Stretching zero-point energy of BeOH

Consider the 2 bonds of BeOH, leaving out all other motion: 1 is Be–O (1.402 Å, a = 1.86 Å⁻¹); 2 is O–H (0.951 Å, a = 2.29 Å⁻¹). With Δrᵢ a bond's extension and aᵢ its Morse parameter, let xᵢ = aᵢΔrᵢ ∈ ℝ, pᵢ = −i∂/∂xᵢ and yᵢ = 1 − exp(−xᵢ). Wilson's kinetic matrix and B3LYP/def2-TZVPP force constants, rounded and without couplings under 0.4%, give symmetric matrices g and f. In cm⁻¹, H = p·gp + y·fy, with

p·gp = 10.1p₁² + 93.2p₂² − 6.9p₁p₂,
y·fy = 40300y₁² + 43300y₂² − 660y₁y₂.

Bound its lowest eigenvalue E. All claims are about this model, not about experiment.

Bounds, including any figure marked "at least" or "at most", are rounded outwards (lower ones down, upper ones up); within lower bounds, ε and d·η/2 are rounded up, and the bonds' energies down, while the full N is shrunk slightly. The percentages below come from the printed numbers.

Uncoupled, each bond would be a Morse oscillator with energy √(gᵢᵢfᵢᵢ) − gᵢᵢ/4, in all 635.464 + 1985.570 = 2621.034. Since |2gᵢⱼpᵢpⱼ| ≤ ε(gᵢᵢpᵢ² + gⱼⱼpⱼ²) for ε = |gᵢⱼ|/√(gᵢᵢgⱼⱼ), and likewise for f, paying for the cross terms leaves the shares (0.887, 0.887) of the gᵢᵢ and (0.992, 0.992) of the fᵢᵢ. So E ≥ 596.21 + 1863.71 = 2459.92, and with one quantum in bond 1 the next level is at least 3638.91.

Completing a square with any vector field F(x) gives p·gp ≥ div F − F·g⁻¹F. Take F = N(y − η) for a matrix N with diagonal d, so that div F = Σdᵢ(1 − yᵢ), and put η = f⁻¹d/2. What remains is a quadratic form, and

E ≥ tr N − d·η/2 whenever f − Nᵀg⁻¹N ⪰ 0.

For N = diag(569, 1937.7) that matrix has the pivots 7830, 0.965, and E ≥ 2506.7 − 23.80. The choice N = √(gf) makes the matrix vanish. Its trace is half the sum of the harmonic frequencies 1266.5, 4021.9, which before their rounding is at least 2644.202. It has d = (635.97, 2008.23) and η = (0.00808, 0.0233), whose unrounded values give d·η/2 ≤ 25.917. A rounded version that passes the test exactly is N = [635.97, −57.76; −64.21, 2008.22], which gives 2618.273.

From above, take the product of exp(−bᵢ(1 − mᵢ)xᵢ + bᵢyᵢ), with b = (63.17, 21.55) and means ⟨y⟩ = m = (0.00811, 0.0233). Its energy is 1297.25 (kinetic) + 1297.63 (variances) + 26.03 (m·fm). Ritz's method multiplies it by polynomials in y. Each distance below is to the best opposite bound, 2618.295478 or 2618.295510, relative to the anharmonic correction 25.917.

method | bound | distance | time
N diagonal | ≥ 2482.90 | 522% | 20 ms
N full (4 entries) | ≥ 2618.285 | 0.041% | 3 ms
degree 0 (1 function) | ≤ 2621.0 | 10% | 10 ms
degree 2 (6 functions) | ≤ 2618.340 | 0.17% | 10 ms
degree 4 (15 functions) | ≤ 2618.29573 | 0.00097% | 10 ms
degree 6 (28 functions) | ≤ 2618.295510 | 0.00012% | 10 ms

Temple's inequality, with the variance 0.03191 at degree 6 and the next level's bound 3638.91, gives E ≥ 2618.295478. That beats the full N. So 2618.295478 ≤ E ≤ 2618.295510 for BeOH, and the uncoupled value is too high by at least 2.7.

Relative to the diagonal, bonds 1 and 2 are coupled by −0.112 in g and −0.008 in f, and their y's have correlation −0.045 in the Ritz state. Ignoring it costs at most 140 from below (N diagonal) and at most 2.8 from above (a product).

For other masses, recalculate the full N, and the Ritz value at degree 6 with b and m adapted to the new g. A deuteron on bond 2 makes g₂₂ = 49.38 and 2080.514 ≤ E ≤ 2080.532.

Gaps and ratios use the printed bounds unless stated. Intermediate decimals and uncertified values are each rounded from full precision. The final lower bound is from Temple's inequality. The rounded N that is printed proves less.